Bosons with attraction between neighbours on the stacked honeycomb lattice at filling 1

Each site of the infinite stacked honeycomb lattice (honeycomb layers directly above one another) holds any number of bosons, n = b†b. A site has 3 in-plane bonds and 2 interlayer bonds.
H = −Σ_in-plane K_ij − 0.1 Σ_interlayer K_ij − (3/2) Σ_in-plane n_i n_j − 0.15 Σ_interlayer n_i n_j + Σ u_i, with K_ij = b_i†b_j + h.c. and u = 10n(n − 1).
Bound e, the lowest energy per site at mean density ⟨n⟩ = 1.

Bounds and percentage ranges are rounded outwards (lower ends down, upper ends up). Gaps and other percentages come from the printed numbers.

Anderson's bound writes H as a sum of overlapping cluster Hamiltonians h, each at least its lowest level. Single bonds need no chemical potential here. Each h conserves N = Σ n, so small N can be diagonalized (levels at or near the minimum are rounded down, to certified floors). For the tail of large N, h is bounded by a sum of one-site floors, since ±K_ij ≤ n_i + n_j, and 2n_i n_j ≤ n_i² + n_j².
An in-plane bond has h = −K₁₂ − (3/2)n₁n₂ + (5/16)(u₁ + u₂). On |1, 1⟩, |2, 0⟩ (symmetrized) it is [−3/2, −2; −2, 25/4]. For N = 0…2 the lowest levels are 0, −1, −1.9857. For whole n the floor is 2.375n² − 4.125n ≥ 3n − 4.75 on each end, so h ≥ 3N − 9.5, which is at least −0.5 from N = 3 on.
An interlayer bond has 0.1 times the h of an in-plane bond.
So e ≥ 3/2 × (−1.9857) − 0.1986 ≥ −3.178.

For the star of bonds around a site, let h be 0.77u − 4.51n at the centre, plus the mean of 0.22u + 0.88n − 1.5K − 2.25n n_centre over its 3 in-plane neighbours, plus the mean of 0.01u + 0.15n − 0.1K − 0.15n n_centre over its 2 interlayer neighbours. For N = 0…8 the lowest levels are 0, −4.662, −5.333, −5.868, −6.253, −6.2575, −6.2573, −6.164, −6.062, and none is below −5.873 from there to N = 28. For whole n the floor is 6.5n² − 13.81n ≥ 0.24n − 7.55 on the centre, (43/120)n² − 0.94n ≥ 0.24n − 139/150 on each of 3 tips and 0.0125n² − 0.025n ≥ 0.24n − 1.4025 on each of 2 tips, so h ≥ 0.24N − 13.135, which is at least −6.175 from N = 29 on. The stars add up to H with u replaced by u − 3.48n, so e ≥ 3.48 − 6.2575 ≥ −2.778.

Trial states bound e from above. The best Gutzwiller product of one-site states that was found has n = 1. On-site energy 0, neighbours' interaction −2.4 and hopping 0 give e ≤ −2.400. Products of clusters of 2 sites, holding 1/3 of the in-plane bonds, give −2.492. Those of 4 sites, holding 1/2 of the in-plane bonds, give −2.539. A pair gas starts from n = 1 everywhere, with energy −2.4. Exciting a bond to (|2, 0⟩ + |0, 2⟩)/√2 costs Δ = 43/2 and 20.15, with matrix element τ = 2 and 0.2 on in-plane and interlayer bonds. Let ψ be the square root of a distribution that excites disjoint bonds with weight y² each, y = 0.089 and 0.0094. As ψ ≥ 0 and no off-diagonal element of H is positive, other hops can be dropped, and a bond that is excited with probability w adds at most w(Δ − 2τ/y). The monomer–dimer recursion gives w ≥ 0.007618 and 0.00008434. With 3/2 and 1 bonds per site that adds at most −0.269, so e ≤ −2.669.

In the table, a cluster's bonds first have equal weights within a class, each with its share of its ends. Then each u, n, K_ij and n_i n_j gets its own weight. The chemical potential is optimized for every entry. Sectors up to the listed N are certified one by one, on symmetric states, which hold the lowest level by Perron–Frobenius. An asterisk means that the tail's floor is reached, so a higher N could do better. Gaps from the reweighted bounds to −2.669 are relative to T = 0.517, the size of the retained hopping energy in the pair gas.
clusters | sites | N ≤ | states in the largest sector | e ≥ (equal) | e ≥ (reweighted) | gap | seconds
bonds | 2, 2 | 24 | 13 | −3.178 | −3.178 | 98% | 0.2
4-rings | 4 | 8 | 45 | −3.101 | −3.101 | 84% | 0.05
stars | 6 | 23 | 11698 | −2.835 | −2.778* | 21% | 13
two 4-rings on one bond | 6, 6 | 23 | 24752 | −3.002 | −2.881* | 41% | 30

For the stars, leaving the weights of n or of u unoptimized gives −2.805 or −2.835. With all weights free, also making equivalent sites agree on every P(n) up to n = 4 gives −2.775. Thus −2.775 ≤ e ≤ −2.669, and the Gutzwiller bound is too high by 52% to 73% of T.

With the hopping scaled by s, using reweighted 4-rings:
s | e ≥ | Gutzwiller e ≤ | its largest |⟨b⟩|
1/4 | −2.447 | −2.400 | 0
1/2 | −2.583 | −2.400 | 0
3/4 | −2.804 | −2.400 | 0
5/4 | −3.467 | −2.467 | 0.47
3/2 | −3.892 | −2.727 | 0.64
2 | −4.885 | −3.574 | 0.79
As e is concave in s, the true hopping energy at s = 1 is at least (−4.885 + 2.669)/1 = −2.216 and at most (−2.669 + 2.447)/0.75 = −0.296.